Gap of a frustration-free condensate with 4 modes

N bosons with annihilators a, b, c, d have the Hamiltonian H/N, where H = 2B₁†B₁ + 3B₂†B₂ + 3B₃†B₃ + 3B₄†B₄ + 2B₅†B₅ + 3B₆†B₆ + B₇†B₇ and
B₁ = a² − 4b²
B₂ = ab − 2b²
B₃ = ac − 2bc
B₄ = ac − 2bd
B₅ = ad − 2bd
B₆ = bc − bd
B₇ = cd − d²
Bound the least nonzero level Δ as N → ∞.

All bounds are rounded outwards (lower ones down, upper ones up). The percentage width comes from the printed bounds.

H is a sum of positive terms hᵢⱼ, one for each pair of particles. On monomials in the creation operators it acts by differentiation, and is an integer matrix. It conserves n(c) + n(d). Two particles: H = [[4,0,−16], [0,3,−12], [−16,−6,88]] on a²,ab,b²; H = [[6,0,−6,−6], [0,2,0,−4], [−6,0,15,−3], [−6,−4,−3,23]] on ac,ad,bc,bd; H = [[1,−2], [−1,2]] on cd,d²; and H = 0 on any other pair. So a pair term has norm at most 91.73.

Upper bounds. A condensate φ on which every B vanishes has zero energy. Move one boson to an eigenvector of the weighted sum of ∇B∇Bᵀ/|φ|². That state is an eigenstate of H/N up to an error of order 1/√N, so each nonzero eigenvalue x is at least Δ. A search for condensates with low x gave these examples. By amplitudes a:b:c:d,
0:0:1:0 has [[6,−6,0,0], [−6,15,0,0], [0,0,0,0], [0,0,0,1]], x(x − 1)(x − 3)(x − 18) = 0, so Δ ≤ 1.
2:1:0:0 has [[7,−14,0,0], [−14,28,0,0], [0,0,3,−3], [0,0,−3,3]], x²(x − 6)(x − 35) = 0, so Δ ≤ 6.
0:0:1:1 has [[8,−16,0,0], [−16,32,0,0], [0,0,1,−1], [0,0,−1,1]]/2, x²(x − 1)(x − 20) = 0, so Δ ≤ 1.
2:1:6:6 has [[323,−646,36,−36], [−646,1292,−72,72], [36,−72,51,−51], [−36,72,−51,51]]/77, x²(5929x² − 132209x + 151770) = 0, so Δ ≤ 1.215.
2:1:1:1 has [[43,−86,6,−6], [−86,172,−12,12], [6,−12,16,−16], [−6,12,−16,16]]/7, x²(49x² − 1729x + 6520) = 0, so Δ ≤ 4.294.
2:1:2:2 has [[67,−134,12,−12], [−134,268,−24,24], [12,−24,19,−19], [−12,24,−19,19]]/13, x²(169x² − 4849x + 11290) = 0, so Δ ≤ 2.557.

Lower bounds. H² sums products of pair terms that coincide (≥ 0), share one particle (T) or are disjoint (R ≥ 0). If T + tR ≥ κH for n particles and some fixed t, averaging over the n-subsets of N particles gives T + tR(n − 3)/(N − 3) ≥ κH(N − 2)/(n − 2). For large N the left side is at most H², so Δ ≥ κ/(n − 2). For n = 3, κ is the least generalized eigenvalue away from the zero mode. On the classes of connected states on which H acts:
a³,a²b,ab²,b³: H = [[12,0,−16,0], [0,10,−12,−48], [−48,−12,94,−36], [0,−16,−12,264]], T = [[96,0,−224,576], [0,578,228,−8304], [−672,228,1946,−9036], [576,−2768,−3012,46680]], 13κ³ − 2560κ² + 45475κ − 111000 = 0, κ = 2.911
a²c,a²d,abc,abd,b²c,b²d: H = [[16,0,−6,−6,−16,0], [0,8,0,−4,0,−16], [−12,0,24,−3,−24,−12], [−12,−8,−3,28,0,−20], [−16,0,−12,0,118,−6], [0,−16,−6,−10,−6,134]], T = [[168,0,−18,−90,−528,288], [0,40,96,20,96,−720], [−36,192,558,90,−1836,−1380], [−180,40,90,406,360,−1784], [−528,96,−918,180,5892,−1212], [288,−720,−690,−892,−1212,9268]], κ = −9.451
ac²,acd,ad²,bc²,bcd,bd²: H = [[12,0,0,−12,−6,0], [0,9,−2,0,−10,−12], [0,−1,6,0,0,−8], [−12,0,0,30,−3,0], [−12,−10,0,−6,39,−8], [0,−6,−8,0,−4,48]], T = [[144,36,0,−252,−114,48], [72,124,24,36,−224,−276], [0,12,56,0,30,−220], [−252,18,0,522,−57,24], [−228,−224,60,−114,880,−414], [48,−138,−220,24,−207,1286]], (κ − 18)(162κ⁴ − 7757κ³ + 82525κ² + 278358κ − 2203392) = 0, κ = −5.357
c²d,cd²,d³: H = [[2,−2,0], [−2,4,−6], [0,−2,6]], T = [[2,−6,12], [−6,20,−42], [4,−14,30]], κ² − 6κ + 1 = 0, κ = 3 − 2√2
That proves nothing.
For n = 4, t = 1, κ is the least generalized eigenvalue away from the zero mode. On the classes of connected states on which H acts:
a⁴,a³b,a²b²,ab³,b⁴: H = [[24,0,−16,0,0], [0,21,−12,−48,0], [−96,−18,104,−36,−96], [0,−48,−24,273,−72], [0,0,−16,−18,528]], T + R = [[480,0,−576,576,1536], [0,1902,360,−9264,4608], [−3456,540,6300,−7992,−49248], [2304,−9264,−5328,54534,−48816], [1536,1152,−8208,−12204,233184]], κ = 8.843
the 8 states connected to a³c: κ = −9.185
the 9 states connected to a²c²: κ = −7.614
the 8 states connected to ac³: κ = −5.479
c³d,c²d²,cd³,d⁴: H = [[3,−2,0,0], [−3,6,−6,0], [0,−4,9,−12], [0,0,−3,12]], T + R = [[6,−12,12,0], [−18,48,−72,72], [12,−48,114,−216], [0,12,−54,144]], (κ − 6)(κ² − 15κ + 6) = 0, κ = (15 − √201)/2
That proves nothing.

Lower bounds on Δ as n grows. Knabe's version uses only the n-particle gap ε and the pair term's norm, and the other columns are κ/(n − 2):
n | largest matrix | gap ε of H ≥ | Knabe (ε − 91.73)/(n − 2) | t = 0 | t = 1 | t = 100 | seconds
3 | 6 | 3.171 | none | fails (≈ −9.5) | fails (≈ −9.5) | fails (≈ −9.5) | 0.02
4 | 9 | 3.411 | none | fails (≈ −5.2) | fails (≈ −4.6) | fails (≈ −2.0) | 0.03
5 | 12 | 3.718 | none | fails (≈ −2.9) | fails (≈ −2.2) | fails (≈ −0.58) | 0.03
7 | 20 | 4.533 | none | fails (≈ −0.97) | fails (≈ −0.44) | 0.687 | 0.06
10 | 36 | 6.238 | none | fails (≈ −0.13) | 0.265 | 0.872 | 0.1
15 | 72 | 10.24 | none | 0.170 | 0.557 | 0.973 | 0.3
25 | 182 | 20.92 | none | 0.171 | 0.779 | 0.9973 | 2

So 0.9973 ≤ Δ ≤ 1, a width of 0.27% of the upper bound. A worst state (uncertified) at n = 25, t = 100 has mean composition ≈0:≈0:73:27%, against 0:0:50:50% for the nearest tied best condensate above.